Zero-point energy of ⁶⁹Ga₂⁺ from local energies

The ²Π state of ⁶⁹Ga₂⁺, not rotating and with electron spin ignored, is modelled in cm⁻¹ on the whole line by

H = −0.9587 d²/dx² + V, V = 4767y² + 150y³ + 390y⁴, y = 1 − e⁻ˣ < 1.

Here x = 1.4(r − 2.759) for a bond length r in Å, and the reduced mass 34.463 u gives the kinetic coefficient K = 0.9587. V was fitted to CCSD(T)/def2-TZVPP energies from 2.61 to 3.53 Å (rms error 1 cm⁻¹ about its unrounded minimum) and made to keep a single well outside that range; the rounded numbers define H.

Enclose the lowest eigenvalue E₀, and test the spectroscopic formulas for ⁶⁹Ga₂⁺ against it. All claims are about this model, not about experiment.

Bounds, including any figure marked "at least", are rounded outwards (lower ones down, upper ones up). Slacks and percentages come from the printed numbers.

Expanding, V = 4767(x² − 0.9685x³ + 0.6179x⁴ + …). Perturbation theory then gives levels Y₀₀ + ωₑ(v + ½) − ωₑxₑ(v + ½)², with ωₑ = 2√(0.9587·4767) = 135.205368, ωₑxₑ = 0.797579 and Dunham's constant Y₀₀ = 0.025434.

A Morse curve D(y − η)² has levels (2v + 1)√(KD)(1 − η) − K(v + ½)². With D = 4759 and η = −0.00013, V minus that curve is about −8.043×10⁻⁵ − 1.237y + 8y² + 150y³ + 390y⁴, which is at least −0.027 (lowest at y = 0.036). So

E₀ ≥ √(0.9587·4759)·1.00013 − 0.9587/4 − 0.027 ≥ 67.28.

For A = d/dx + W(y), H = K A†A + U with U = V − KW² + K(1 − y)dW/dy, so E₀ ≥ min U. A linear W repeats the Morse comparison. A term wy² in W would cancel the 150y³ at w ≈ 1.11, and keeps U bounded below for |w| < √(390/0.9587) = 20.2. Take

W = −0.4843 + 70.55y + 1.1y²,
U ≈ 67.4114 − 0.01464y − 5.828y² + 1.2y³ + 388.8y⁴.

U has minima 67.3901 at y = −0.087 and 67.3891 at y = 0.086, so E₀ ≥ 67.389. That removes 73% of the Morse bound's slack. It is still 0.039 under the best upper bound below, 67.4283812. In an uncertified grid solution the discarded K⟨A†A⟩ accounts for 6.1×10⁻⁵ cm⁻¹, and the rest is the mean of U above the bound.

From above, take φ = exp(−70.12x − 70.6e⁻ˣ). Integrating by parts, 141.2⟨yⁿ⁺¹⟩ = (0.96 − n)⟨yⁿ⟩ + n⟨yⁿ⁻¹⟩, so ⟨y⟩ = 0.006799, ⟨y²⟩ = 0.0070802269, ⟨y³⟩ = 4.415×10⁻⁵ and ⟨y⁴⟩ = 0.00014979. The kinetic energy is 0.9587·70.12/2, and

E₀ ≤ ⟨H⟩ ≈ 33.612022 + 33.751442 + 0.006623 + 0.058419, at most 67.42851.

The local energy Hφ/φ ≈ 67.463 − 2.707y − 11.51y² + 150y³ + 390y⁴ has variance σ² = 0.045102. Also V ≥ 4770(y + 0.0004)² − 0.3, which puts E₁ above 200.4. Temple's inequality, E₀ ≥ ⟨H⟩ − σ²/(E₁ − ⟨H⟩), then lowers ⟨H⟩ by 0.045102/(200.4 − 67.42851) ≈ 0.000339, to E₀ ≥ 67.42816.

Now multiply φ by a polynomial F(y). Any positive ψ gives Barta's bound E₀ ≥ min Hψ/ψ, which is the factorization with W = −ψ′/ψ; a linear program chooses F for it. Temple's bound uses the F of lowest energy (Ritz's). Each slack is the distance below 67.4283812, relative to the anharmonic shift |E₀ − ωₑ/2| = 0.174.

degree ≤ | Barta | slack | Temple | slack | Ritz (upper) | time
0 | 66.32 | 637% | 67.42816 | 0.13% | 67.42851 | 100 ms
2 | 67.30 | 74% | 67.42815 | 0.13% | 67.42850 | 400 ms
4 | 67.375 | 31% | 67.4283779 | 0.0019% | 67.4283819 | 400 ms
6 | 67.4256 | 1.6% | 67.4283811 | 5.7×10⁻⁵% | 67.4283812 | 600 ms
8 | 67.42827 | 0.064% | 67.4283811 | 5.7×10⁻⁵% | 67.4283812 | 1.2 s

Barta's certificate for degree ≤ 6 is F = 1 + 0.004925y + 0.01963y² − 0.3447y³ − 0.986y⁴ − 0.6y⁵ + 0.91y⁶. Its local energy dips to 67.42583 at y = −0.174, 67.42571 at y = −0.018 and 67.42569 at y = 0.123, while φ has an rms width of 0.084 in y. Sturm's theorem shows that neither F nor (H − 67.4256)(Fφ)/φ has a root with y ≤ 1.

Barta's bound passes Temple's for φ alone at degree 8. For ⁶⁹Ga₂⁺ the best enclosure is 67.4283811 ≤ E₀ ≤ 67.4283812 cm⁻¹. Hence ωₑ/2 = 67.603 is too high by at least 0.17, ωₑ/2 − ωₑxₑ/4 = 67.4033 is too low by at least 0.025 and ωₑ/2 − ωₑxₑ/4 + Y₀₀ = 67.428723 is too high by at least 0.00034.

Gaps and ratios use the printed bounds unless stated. Intermediate decimals and uncertified values are each rounded from full precision. The final lower bound is the table's at degree 6, and the worked certificates are lower rungs.